Grand potential of free fermions on a two-dimensional net with coordination 3, 4, 5 and 6 at T = 1/2

The infinite net has sites A to E in each cell (r₁,r₂). The bonds are A–B, A–C, A–C(0,−1), A–D, A–D(0,−1), B–C(−1,0), B–D, B–D(0,−1), C–D, C–E, C–E(0,−1), D–E(−1,0) and their translates, where a bare letter means cell 0. Spinless fermions hop with the one-particle matrix h, whose elements are −1 on every bond, at zero chemical potential. With Boltzmann's constant 1, bound W = −T ln 2 − Ω, where Ω is the grand potential per site.

Bounds are rounded outwards (lower ones down, upper ones up), and the gaps between them come from the printed numbers. The factor by which the site weights grow is rounded up to a multiple of 1/2.

Over h's eigenvalues ε, Ω = ⟨ε⟩/2 − T⟨ln 2cosh(ε/2T)⟩. So W is the mean of g(x) = (1/2) ln cosh(√x) over the spectrum of x = h². As a sum of T ln(1 + x/ν²) over Matsubara frequencies ν, g has derivatives of alternating sign. The absolute entries of h map the site weights (5, 4, 5, 5, 3) to (24, 20, 25, 26, 15), at most 11/2 times as much, so x ≤ 121/4.

Summing the squares in a row of hᵏ gives the diagonal of h²ᵏ.
At A, h²: 5×1² = 5; h⁴: 5² + 6×2² + 11×1² = 60; h⁶: 2×13² + 2×12² + 10² + 8² + 6×4² + 6×3² + 5×2² + 9×1² = 969.
At B, h²: 4×1² = 4; h⁴: 4² + 5×2² + 9×1² = 45; h⁶: 2×12² + 11² + 10² + 8×4² + 11×2² + 9×1² = 690.
At C, h²: 6×1² = 6; h⁴: 6² + 7×2² + 6×1² = 70; h⁶: 3×13² + 11² + 2×10² + 2×5² + 6×4² + 6×3² + 7×2² + 6×1² = 1062.
At D, h²: 6×1² = 6; h⁴: 6² + 7×2² + 7×1² = 71; h⁶: 13² + 4×12² + 10² + 8² + 2×5² + 5×4² + 4×3² + 9×2² + 7×1² = 1118.
At E, h²: 3×1² = 3; h⁴: 3² + 3×2² + 9×1² = 30; h⁶: 3×10² + 3×4² + 4×3² + 6×2² + 13×1² = 421.

For k = 0, 1, …, the moments mₖ = ⟨xᵏ⟩ begin 1, 24/5, 276/5, 852, 75876/5, 1469664/5, 6009096, 637127592/5. The means of (121/4 − x)xᵏ begin 509/20, 90, 4089/5, 52989/5, 165117, 14411856/5.

A Gauss, Radau or Lobatto rule replaces the spectrum by a few weighted nodes with the same moments up to order K, fixing none, one or both ends of x's range as nodes. The others are the roots of a polynomial that is orthogonal under the weight which vanishes at those ends. The rule integrates a Hermite interpolant of g, whose remainder has one sign, so rules with a node at 0 give lower bounds and the others upper bounds.
K = 1: Lobatto gives (509/605) g(0) + (96/605) g(121/4), so W ≥ 0.381.
   Gauss gives g(24/5), so W ≤ 0.756.
K = 2: Radau gives (67/115) g(0) + (48/115) g(23/2), so W ≥ 0.563.
   Radau gives 0.9527 g(1800/509) + 0.04730 g(121/4) ≈ 0.577 + 0.114, so W ≤ 0.691.
K = 3: Lobatto gives 0.5139 g(0) + 0.4680 g(1363/150) + 0.01809 g(121/4) ≈ 0 + 0.544 + 0.043, so W ≥ 0.587.
   Gauss, from the roots of 67x² − 1223x + 2172, gives 0.8033 g(1.994) + 0.19671 g(16.260) ≈ 0.3119 + 0.3285, so W ≤ 0.641.
K = 4: Radau, from the roots of 181x² − 4481x + 19404, gives 0.40643 g(0) + 0.48454 g(5.595) + 0.10903 g(19.16) ≈ 0 + 0.407 + 0.201, so W ≥ 0.608.
   Radau, from the roots of 423767x² − 6537067x + 9500172, gives 0.7495 g(1.624) + 0.242945 g(13.8018) + 0.007589 g(121/4) ≈ 0.2460 + 0.3672 + 0.0182, so W ≤ 0.632.
K = 5: Lobatto, from the roots of 791681x² − 17204581x + 63109216, gives 0.3694 g(0) + 0.4847 g(4.673) + 0.1425 g(17.06) + 0.003434 g(121/4) ≈ 0 + 0.359 + 0.245 + 0.008, so W ≥ 0.612.
   Gauss, from the roots of 39432x³ − 1243655x² + 9109075x − 8669868, gives 0.64631 g(1.1157) + 0.28789 g(9.3522) + 0.06580 g(21.07) ≈ 0.1542 + 0.3407 + 0.1282, so W ≤ 0.624.

Gaps are relative to the last row's midpoint, W ≈ 0.619, and some odd K are skipped.
K | W ≥ | W ≤ | gap/W
6 | 0.6165 | 0.6217 | 0.84%
7 | 0.6173 | 0.6197 | 0.39%
8 | 0.6181 | 0.6193 | 0.19%
10 | 0.61853 | 0.61881 | 0.045%
12 | 0.618626 | 0.618695 | 0.011%
14 | 0.618649 | 0.618667 | 0.0029%
16 | 0.6186547 | 0.6186593 | 0.00074%
18 | 0.6186562 | 0.6186575 | 0.00021%
19 | 0.61865644 | 0.61865705 | 9.9×10⁻⁵%
These rules and 20 exact moments took 0.3 s. The high-temperature series begins 6/5 − 23/10 + 142/15 − 107491/2100 ≈ −42.82, with growing terms. Over a range of T, K = 8 gives:
T | W ≥ | W ≤
2 | 0.271045 | 0.271046
1 | 0.445963 | 0.445975
1/2 | 0.6181 | 0.6193
1/4 | 0.737 | 0.750
1/8 | 0.802 | 0.831

Now reverse the hopping's sign on the D–E(−1,0) bonds.
At A, h²: 5×1² = 5; h⁴: 5² + 6×2² + 11×1² = 60; h⁶: 2×13² + 2×12² + 10² + 8² + 4×4² + 4×3² + 2² + 11×1² = 905.
At B, h²: 4×1² = 4; h⁴: 4² + 3×2² + 9×1² = 37; h⁶: 3×10² + 7² + 6×4² + 13×2² + 9×1² = 506.
At C, h²: 6×1² = 6; h⁴: 6² + 5×2² + 6×1² = 62; h⁶: 3×13² + 2×8² + 7² + 2×5² + 3×4² + 2×3² + 7×2² + 10×1² = 838.
At D, h²: 6×1² = 6; h⁴: 6² + 5×2² + 7×1² = 63; h⁶: 13² + 2×12² + 2×10² + 8² + 6² + 2×5² + 2×4² + 4×3² + 5×2² + 7×1² = 902.
At E, h²: 3×1² = 3; h⁴: 3² + 2² + 9×1² = 22; h⁶: 2×8² + 6² + 4² + 2×3² + 8×2² + 15×1² = 245.
The moments become 1, 24/5, 244/5, 3396/5, 54884/5, 955104/5, …, first differing at m₂. With the same K for both models, it takes K = 4 to prove that this lowers Ω, by W ≥ 0.636 against the old bound, W ≤ 0.632.